Mean inverse distances in the exact ground state of masses 1, 1 and ∞ and charges −3/2, −1 and 4

In the 3D continuum (ħ = 1), three particles with masses 1, 1 and ∞ and charges −3/2, −1 and 4 have
H = p₁²/2 + p₂²/2 + 3/(2r₁₂) − 6/r₁₃ − 4/r₂₃.
E is the bottom of the spectrum, with particle 3 fixed, with no exchange symmetry imposed. Bound ⟨1/r₁₂⟩ and ⟨1/r₂₃⟩ in the ground state.

Final and intermediate bounds are rounded outwards (lower ones down, upper ones up), with their coefficients rounded in the safe direction and ⟨r₁₂⟩ up. Percentages come from the printed numbers.

1. A trial state. Any state's mean energy bounds E from above. Put r₁₂ = x + y, r₁₃ = x + z, r₂₃ = y + z, with volume r₁₂r₁₃r₂₃ dx dy dz. For the weight exp(−αx − βy − γz), let Π = αβγ. In units of 1/Π³, the overlap (the integral of 1) is 2(α + β + γ)(αβ + αγ + βγ) − 4Π, and the integral of 1/r₁₂ is 2α²β² + (α + β + γ)Π. By parts, ψ = e^(−F) has ⟨p²⟩ = ⟨∇²F⟩/2. Take ψ = exp(r₁₂/2 − 5r₁₃ − 3r₂₃).
ψ² has (α, β, γ) = (9, 5, 16), Π = 720 and overlap 2·30·269 − 4·720 = 13260. 1/r₁₂ gives 2·45² + 21600 = 25650, 1/r₁₃ gives 2·144² + 21600 = 63072 and 1/r₂₃ gives 2·80² + 21600 = 34400.
Then p₁² gives −(1/2)·25650 + 5·63072 = 302535 and p₂² gives −(1/2)·25650 + 3·34400 = 90375. The kinetic energy is (1/2)·302535 + (1/2)·90375 = 196455 and the net attraction is −(3/2)·25650 + 6·63072 + 4·34400 = 477557.
Multiplying the exponents by λ gives ⟨H⟩ ≤ 14.8157λ² − 36.0148λ. At λ ≈ 1.215, E ≤ −36.0148²/(4·14.8157) ≤ −21.886. That's below the threshold −18, so a ground state exists.

2. Bazley's bound. Without 3/(2r₁₂) the ground state is exp(−6r₁₃ − 4r₂₃), at −18 − 8 = −26, and the next level is 6 higher. The bare ground state has ⟨r₁₂⟩ = 3/12 + 3/8 − (3·6² + 7·6·4 + 3·4²)/(2·10³) = 0.463, so by Cauchy–Schwarz 3/(2r₁₂) is at least (3/2)/0.463 times its projector. That lifts this one state and leaves the next level where it is.
E ≥ −26 + min((3/2)/0.463, 6) = −10538/463 ≥ −22.761.

3. Varying the repulsion. The ground state is a trial state for H + s/r₁₂, so a lower bound L on that gives s⟨1/r₁₂⟩ ≥ L + 21.886.
s = −1.5: L = −26, so ⟨1/r₁₂⟩ ≤ 2.75.
s = −0.75: L = −26 + min((3/4)/0.463, 6) ≥ −24.381, so ⟨1/r₁₂⟩ ≤ 3.33.
s = 0.6: L = −26 + min(2.1/0.463, 6) ≥ −21.465, so ⟨1/r₁₂⟩ ≥ 0.701.
s = 1.2: L = −26 + min(2.7/0.463, 6) ≥ −20.169, so ⟨1/r₁₂⟩ ≥ 1.43.
s = 2.6: L = −26 + min(4.1/0.463, 6) = −20, so ⟨1/r₁₂⟩ ≥ 0.725.

4. Varying particle 2's attraction. The same works for H + s/r₂₃. For 1s exponents a and b, ⟨r₁₂⟩ = 3/(2a) + 3/(2b) − (3a² + 7ab + 3b²)/(2(a + b)³).
s = −3: the exponent becomes 7 and ⟨r₁₂⟩ ≤ 0.3394; L = −18 − 7²/2 + min((3/2)/0.3394, 13.5) ≥ −38.081, so ⟨1/r₂₃⟩ ≤ 5.40.
s = −1: the exponent becomes 5 and ⟨r₁₂⟩ ≤ 0.4024; L = −18 − 5²/2 + min((3/2)/0.4024, 9.375) ≥ −26.773, so ⟨1/r₂₃⟩ ≤ 4.89.
s = 1: the exponent becomes 3 and ⟨r₁₂⟩ ≤ 0.5710; L = −18 − 3²/2 + min((3/2)/0.5710, 3.375) ≥ −19.874, so ⟨1/r₂₃⟩ ≥ 2.01.

5. The virial theorem. The kinetic energy is T = −E ≥ 21.886, and dilating the bare bound −26 limits the attraction to 2√(26T). The repulsion is the attraction less 2T, and that limit falls for T > 13/2, so ⟨1/r₁₂⟩ ≤ 2(√(26·21.886) − 21.886)/(3/2) ≤ 2.63.

Result: 1.43 ≤ ⟨1/r₁₂⟩ ≤ 2.63 and 2.01 ≤ ⟨1/r₂₃⟩ ≤ 4.89. The trial state has 2.35 and 3.15, and the widths are 51.1% and 91.4% of those, against 4.0% for the energy. A large basis gives 2.40 and 3.20 (uncertified).

Second case. Three particles with masses 1, 1 and ∞ and charges −2, −1 and 4 have
H = p₁²/2 + p₂²/2 + 2/r₁₂ − 8/r₁₃ − 4/r₂₃.

1. A trial state. Take ψ = exp(−3r₁₃/2 − r₂₃/2).
ψ² has (α, β, γ) = (3, 1, 4), Π = 12 and overlap 2·8·19 − 4·12 = 256. 1/r₁₂ gives 2·3² + 96 = 114, 1/r₁₃ gives 2·12² + 96 = 384 and 1/r₂₃ gives 2·4² + 96 = 128.
Then p₁² gives (3/2)·384 = 576 and p₂² gives (1/2)·128 = 64. The kinetic energy is (1/2)·576 + (1/2)·64 = 320 and the net attraction is −2·114 + 8·384 + 4·128 = 3356.
Multiplying the exponents by λ gives ⟨H⟩ ≤ 1.25λ² − 13.1093λ. At λ ≈ 5.244, E ≤ −13.1093²/(4·1.25) ≤ −34.370. That's below the threshold −32, so a ground state exists.

2. Bazley's bound. Without 2/r₁₂ the ground state is exp(−8r₁₃ − 4r₂₃), at −32 − 8 = −40, and the next level is 6 higher. The bare ground state has ⟨r₁₂⟩ = 3/16 + 3/8 − (3·8² + 7·8·4 + 3·4²)/(2·12³) = 185/432, so by Cauchy–Schwarz 2/r₁₂ is at least 2/(185/432) times its projector.
E ≥ −40 + min(2/(185/432), 6) = −6536/185 ≥ −35.330.

3. Varying the repulsion. The ground state is a trial state for H + s/r₁₂, so a lower bound L on that gives s⟨1/r₁₂⟩ ≥ L + 34.370.
s = −2: L = −40, so ⟨1/r₁₂⟩ ≤ 2.82.
s = −1: L = −40 + min(1/0.4283, 6) ≥ −37.666, so ⟨1/r₁₂⟩ ≤ 3.30.
s = 0.2: L = −40 + min(2.2/0.4283, 6) ≥ −34.864, so ⟨1/r₁₂⟩ ≥ −2.47.
s = 0.5: L = −40 + min(2.5/0.4283, 6) ≥ −34.163, so ⟨1/r₁₂⟩ ≥ 0.414.
s = 1.8: L = −40 + min(3.8/0.4283, 6) = −34, so ⟨1/r₁₂⟩ ≥ 0.205.

4. Varying particle 2's attraction. The same works for H + s/r₂₃.
s = −3: the exponent becomes 7 and ⟨r₁₂⟩ ≤ 0.2935; L = −32 − 7²/2 + min(2/0.2935, 18.375) ≥ −49.686, so ⟨1/r₂₃⟩ ≤ 5.11.
s = −1: the exponent becomes 5 and ⟨r₁₂⟩ ≤ 0.3631; L = −32 − 5²/2 + min(2/0.3631, 9.375) ≥ −38.992, so ⟨1/r₂₃⟩ ≤ 4.63.
s = 1: the exponent becomes 3 and ⟨r₁₂⟩ ≤ 0.5422; L = −32 − 3²/2 + min(2/0.5422, 3.375) = −33.125, so ⟨1/r₂₃⟩ ≥ 1.24.

5. The virial theorem. The kinetic energy is T = −E ≥ 34.370, and dilating the bare bound −40 limits the attraction to 2√(40T). The repulsion is the attraction less 2T, and that limit falls for T > 10, so ⟨1/r₁₂⟩ ≤ 2(√(40·34.370) − 34.370)/2 ≤ 2.71.

Result: 0.414 ≤ ⟨1/r₁₂⟩ ≤ 2.71 and 1.24 ≤ ⟨1/r₂₃⟩ ≤ 4.63. The trial state has 2.34 and 2.62, and the widths are 98.1% and 129% of those, against 2.8% for the energy. A large basis gives 2.19 and 2.56 (uncertified).